Frustrating spins 7/2 on a tetrahedron with a dangling site

All 5 sites have spin s = 7/2. H = Σ J Sᵢ·Sⱼ over 7 bonds:
J = 1 on 1–2, 2–3, 2–4, 4–5
J = x on 1–3, 1–4, 3–4
As x rises from 0, bound the first point x* at which the ground state's total spin changes.

Bounds are rounded outwards (lower ones down, upper ones up), and the intercepts and slopes of the states' lines are rounded up. Percentages come from the printed bounds.

Write H = A + xB. For x ≤ 0, Lieb–Mattis applies to the sublattices {1,3,4} and {2,5}, of spins 3×7/2 = 21/2 and 2×7/2 = 7, so S = 7/2. Let E be the lowest energy with S = 7/2, and F that of the other 17 sectors. Certified diagonalization (0.1 s) gives, at x = 0:
S | multiplets | energy ≥ | slope ⟨B⟩ ≤
1/2 | 80 | −44.055 | 7.878
3/2 | 154 | −47.485 | 16.140
5/2 | 216 | −50.929 | 25.416
7/2 | 260 | −54.384 | 35.702
9/2 | 280 | −52.996 | 34.670
11/2 | 280 | −51.149 | 33.677
13/2 | 264 | −48.728 | 32.960
The 11 sectors left out have energy ≥ −45.591.

Split B into solvable pieces, with S(…) summing spins:
  0.5 S(1,3,4)² ≥ 0.5×(1/2)×(3/2) = 0.375
Subtract the squares' s(s+1) terms, 1.5×15.75 = 23.625. So B ≥ 0.375 − 23.625 = −23.25. By Weyl, F ≥ −52.996 − 23.25x while E's state at x = 0 gives E ≤ −54.383 + 35.702x, so x* ≥ 1.387/58.952 ≥ 0.0235.

E and F are concave, so they lie above their chords and below their states' lines ⟨A⟩ + x⟨B⟩. The spin holds while one of E's lines is under F's chords, and has changed once one of F's lines is under E's chords. A coarse scan first finds the spin changed at x = 0.5, so start there.
x = 0.5: E ≥ −40.128 with line −42.469 + 4.685x, and F ≥ −40.346 (S = 1/2) with line −43.468 + 6.246x.
  −54.383 + 35.702x minus F's chord is −1.387 at 0 and 3.814 at 0.5, so x* ≥ 0.5×1.387/5.201 ≥ 0.13.
  −43.468 + 6.246x minus E's chord is 10.916 at 0 and −0.217 at 0.5, so x* ≤ 0.5×10.916/11.133 ≤ 0.50.
x = 0.3: E ≥ −44.032 with line −53.53 + 31.666x, and F ≥ −43.528 (S = 5/2) with line −50.467 + 23.134x.
  [0, 0.3] is safe: at worst, at 0.3, −44.030 < −43.528.
  −53.53 + 31.666x minus F's chord is −0.5022 at 0.3 and 2.649 at 0.5, so x* ≥ 0.3 + 0.2×0.5022/3.1512 ≥ 0.33.
  −43.468 + 6.246x minus E's chord is 2.4378 at 0.3 and −0.217 at 0.5, so x* ≤ 0.3 + 0.2×2.4378/2.6548 ≤ 0.49.
x = 0.4: E ≥ −41.255 with line −49.953 + 21.749x, and F ≥ −41.379 (S = 5/2) with line −48.987 + 19.023x.
  −53.53 + 31.666x minus F's chord is −0.5022 at 0.3 and 0.5154 at 0.4, so x* ≥ 0.3 + 0.1×0.5022/1.0176 ≥ 0.349.
  −48.987 + 19.023x minus E's chord is 0.7519 at 0.3 and −0.1228 at 0.4, so x* ≤ 0.3 + 0.1×0.7519/0.8747 ≤ 0.386.
x = 0.37: E ≥ −41.977 with line −51.648 + 26.142x, and F ≥ −41.979 (S = 5/2) with line −49.68 + 20.817x.
  −51.648 + 26.142x minus F's chord is −0.2774 at 0.3 and 0.00354 at 0.37, so x* ≥ 0.3 + 0.07×0.2774/0.28094 ≥ 0.3691.
  −49.68 + 20.817x minus E's chord is 0.5971 at 0.3 and −0.00071 at 0.37, so x* ≤ 0.3 + 0.07×0.5971/0.59781 ≤ 0.3700.

So 0.3691 ≤ x* ≤ 0.3700. The width is 0.24% of the lower end, and Weyl's bound reached 6.4% of that end. To first order in x, S = 5/2 would cross at (−50.929 + 54.384)/(35.702 − 25.416) ≈ 0.336. Classical spins start to cant near 0.333. Further diagonalization finds a ground state with S = 5/2 at x = 0.371; S = 1/2 at x = 0.5; S = 5/2 or 7/2 (tied to rounding) at x = 1; S = 5/2 at x = 1.5; S = 3/2 at x = 2; S = 11/2 at x = 3; S = 1/2 at x = 5; S = 13/2 at x = 10.